Completing the square for He₃H₂⁷⁺ as a piece of the square lattice

Nuclei 1–5, of charges 1, 2, 2, 2, 1, are fixed in the xy plane at (0,0), (0,1), (1,1), (2,1) and (2,2). An electron in ℝ³, at distances r₁, …, r₅ from them, has H = −½Δ − 1/r₁ − 2/r₂ − 2/r₃ − 2/r₄ − 1/r₅ in atomic units. We bound its ground energy E from below by an inequality that holds point by point.

Bounds are rounded outwards (lower ones down, upper ones up). Gaps, and the percentages of them closed, come from the printed numbers.

For any real vector field F, ‖∇ψ + Fψ‖² ≥ 0 shows that E is at least the infimum of W = V + ½div F − ½|F|², V being H's potential. With unit vectors uᵢ pointing away from the nuclei, div uᵢ = 2/rᵢ. So F = u₁ + 2u₂ + 2u₃ + 2u₄ + u₅ cancels V exactly, but reaches |F| = 8 far away and proves only E ≥ −32.

The point group C₂h makes the sites within {1,5} and {2,4} equivalent. The distances are
site | to 1 | to 2 | to 3 | to 4 | to 5
1 | 0 | 1 | 1.41 | 2.24 | 2.83
2 | 1 | 0 | 1 | 2 | 2.24
3 | 1.41 | 1 | 0 | 1 | 1.41

Keep those cusps but let F = Σ fᵢuᵢ weaken with tᵢ = rᵢ/(rᵢ + 1.2). Then V + ½div F = Σ [(fᵢ − Zᵢ)/rᵢ + ½uᵢ·∇fᵢ], Zᵢ being the charges. Tuning the coefficients, and then searching among round ones nearby, gives
f₁ = 1 − 3t₁ − 5t₁² − 0.5t₁t₃ + 0.5t₁t₄ + t₁t₅,
f₂ = 2 − 5t₂ − 7t₂² + 6t₂t₃ + t₂t₄,
f₃ = 2 − t₃ + 2.5t₃² + 3t₃(t₁+t₅) + 6t₃(t₂+t₄),
and the others by symmetry. Far away every t is 1, so Σ fᵢ = 2×(−6) + 2×(−3) + 21.5 = 3.5 and W = −6.125. At some nearer points, in floating point, with W from the two rounded columns before it:
point | all tᵢ | all fᵢ | V + ½div F | ½F² | W
midway 1–2 | 0.29 0.29 0.48 0.63 0.68 | −0.09 0.96 6.18 −1.94 −3.17 | −5.451 | 1.655 | −7.106
midway 2–3 | 0.48 0.29 0.29 0.56 0.60 | −1.26 0.61 4.38 −1.79 −2.31 | −6.449 | 0.201 | −6.650
midway 1–3 | 0.37 0.37 0.37 0.57 0.64 | −0.53 0.22 5.19 −1.63 −2.72 | −5.830 | 1.628 | −7.458
midway 1–4 | 0.48 0.48 0.29 0.48 0.60 | −1.28 −0.96 4.58 −0.96 −2.26 | −4.969 | 2.926 | −7.895
1.2 beyond 1, seen from the centroid | 0.50 0.63 0.69 0.74 0.77 | −1.35 −0.86 10.73 −2.01 −3.92 | −2.562 | 3.602 | −6.164
At a nucleus W stays finite, but can depend on the direction of approach: −6.50 ± 0.90 at 1, −7.16 ± 0.75 at 2 and −7.48 at 3. The lowest value that a search finds is −7.924, at the distances 1.7, 1.1, 0.52, 1.1, 1.3 from the nuclei. Points prove nothing between them, so interval arithmetic covers space, up to symmetry, with about 500000 boxes, and proves W ≥ −7.93 in all of them and beyond. Hence E ≥ −7.93.

W is concave in the coefficients, so tuning them is a convex problem. The proved floors below come from unrounded coefficients, tuned with a penalty on their size and a margin far away to spare boxes; the last column is the optimum without those, on sample points and uncertified. If ten million boxes give no proof, the penalty is raised, and the table counts only the last try. Gaps are measured from the top of −7.545 ≤ E ≤ −7.531, which 14 Sturmian shells give in 2.0 s.
terms in fᵢ | coefficients | E ≥ | gap/(−E) | boxes | time | optimum
tᵢ | 3 | −10.6 | 41% | 3000 | 0.2 s | −10.5
up to tᵢ² | 6 | −9.06 | 20% | 30000 | 0.6 s | −9.02
up to tᵢ⁴ | 12 | −8.6 | 14% | 90000 | 0.4 s | −8.28
up to tᵢ², tᵢtⱼ | 16 | −7.75 | 2.9% | 1000000 | 5.0 s | −7.73
up to tᵢ³, tᵢtⱼ | 19 | −7.639 | 1.4% | 6000000 | 19 s | −7.626
up to tᵢ⁴, tᵢtⱼ, tᵢ²tⱼ, tᵢtⱼ² | 42 | −7.586 | 0.73% | 5000000 | 15 s | −7.561

From the optimum −9.02, two more powers of tᵢ close 50% of the gap, and the products tᵢtⱼ instead close 87%. Leaving out one product and its symmetric partners lowers the optimum −7.73 to −7.92 for t₂t₃ (1 apart), but widens the fourth row's optimal gap by under a fifth for t₁t₂ (1 apart), t₁t₃ (1.41 apart), t₁t₄ (2.24 apart), t₁t₅ (2.83 apart) or t₂t₄ (2 apart).